Proving the ground-state spin of a dimer of σ-bonded four-orbital ions with 11 electrons as the crystal field varies

The cluster has eight orbitals and 11 electrons, with model parameters in eV:
- ion A: orbitals σ, a, b and c at ε = 0, with a, b and c raised by 0.5; U = 5, J = 0.8
- ion B: orbitals σ, a, b and c at ε = −2, with a, b and c raised by 0.5; U = 5, J = 0.8
Each atom has Σ εᵢnᵢ + U Σ nᵢ↑nᵢ↓, plus Kanamori's (U − 5J/2)nᵢnⱼ − 2J Sᵢ·Sⱼ + J(c†ᵢ↑c†ᵢ↓cⱼ↓cⱼ↑ + h.c.) for each pair of its orbitals. The hopping −t Σσ (c†ᵢσ cⱼσ + h.c.) has t = 1.4 for A(σ)–B(σ).

Let H(λ) be this Hamiltonian with λ eV added to the levels of A(b) and B(b). E(S) is the finite model's lowest energy with 11 electrons and total spin S. Which spin is lowest at each point of 1.5 ≤ λ ≤ 4?

Lower bounds are rounded down (after a tiny safety margin that can shift even round values), intervals where the spin is proved are rounded inwards, and those that contain a crossing outwards. Percentages come from the printed intervals.

Values on a grid prove nothing in between, but each E is a minimum of functions linear in λ, and so is concave. It therefore lies above the chord through any two lower bounds, between their points, and below the straight line ⟨H(λ)⟩ of any one trial state, whose slope is that state's occupation of the raised orbitals. The lower bounds below come from verified Cholesky factorizations (the numbers of multiplets are 1008 for S = 1/2, 504 for S = 3/2 and 56 for S = 5/2; 2.2 s in all), and the lines from the lowest state at each point, rounded upwards.

λ | E(1/2) ≥ | line above E(1/2) | E(3/2) ≥ | line above E(3/2) | E(5/2) ≥ | line above E(5/2)
1.5 | 73.8999 | 70.9001 + 2.0001λ | 73.8281 | 70.8282 + 2.0001λ | 73.6795 | 70.6796 + 2.0001λ
2 | 74.8999 | 70.9001 + 2.0001λ | 74.8281 | 70.8282 + 2.0001λ | 74.6795 | 70.6796 + 2.0001λ
2.25 | 75.3999 | 70.9001 + 2.0001λ | 75.1938 | 72.7597 + 1.0819λ | 75.1795 | 70.6796 + 2.0001λ
2.5 | 75.8056 | 75.4587 + 0.1389λ | 75.4629 | 72.7851 + 1.0712λ | 75.6795 | 70.6796 + 2.0001λ
2.86 | 75.8509 | 75.5254 + 0.1139λ | 75.8462 | 72.8176 + 1.059λ | 76.3995 | 70.6796 + 2.0001λ
4 | 75.9507 | 75.6817 + 0.0673λ | 77.0386 | 72.8957 + 1.0358λ | 78.6795 | 70.6796 + 2.0001λ

The lines above E(3/2) from λ = 2.5 and 2.86 meet at λ ≈ 2.6639, at a height of 75.6387. The nearest rival chord, under E(1/2), is at 75.8262 there and clears both ends too, so S = 3/2 on that whole interval. Between λ = 2.25 and 2.5, the chord under E(3/2) minus the line 70.6796 + 2.0001λ above E(5/2) goes from 0.013975 to −0.21695, which gives S = 5/2 from 2.25 up to 2.2651. Between λ = 2.86 and 4, the chord under E(1/2) minus the line 72.8176 + 1.059λ above E(3/2) goes from 0.00456 to −1.1029, which gives S = 3/2 from 2.86 up to 2.8646. Between λ = 4 and 2.86, the chord under E(3/2) minus the line 75.6817 + 0.0673λ above E(1/2) goes from 1.0877 to −0.027978, which gives S = 1/2 from 4 down to 2.889. The points were chosen one at a time, each near the middle of a long stretch that was still open. Using every interval's chords and the lines from its two ends, they decide this much:

point added | proved | share of the range left open
1.5 and 4 | S = 5/2 on (1.5, 1.68); S = 1/2 on (3.11, 4) | 57%
2.5 | S = 5/2 on (1.5, 1.9); S = 3/2 on (2.27, 2.85); S = 1/2 on (2.88, 4) | 16%
2 | S = 5/2 on (1.5, 2.2); S = 3/2 on (2.27, 2.85); S = 1/2 on (2.88, 4) | 4.0%
2.25 | S = 5/2 on (1.5, 2.265); S = 3/2 on (2.266, 2.851); S = 1/2 on (2.877, 4) | 1.1%
2.86 | S = 5/2 on (1.5, 2.2651); S = 3/2 on (2.2658, 2.8646); S = 1/2 on (2.8654, 4) | 0.060%

The sextet and the quartet cross somewhere in 2.2651 ≤ λ ≤ 2.2658. At λ = 2.25 their lines' slopes are 2.0001 and 1.0819, so raising λ favours the quartet. The quartet and the doublet cross somewhere in 2.8646 ≤ λ ≤ 2.8654. At λ = 2.86 their lines' slopes are 1.059 and 0.1139, so raising λ favours the doublet.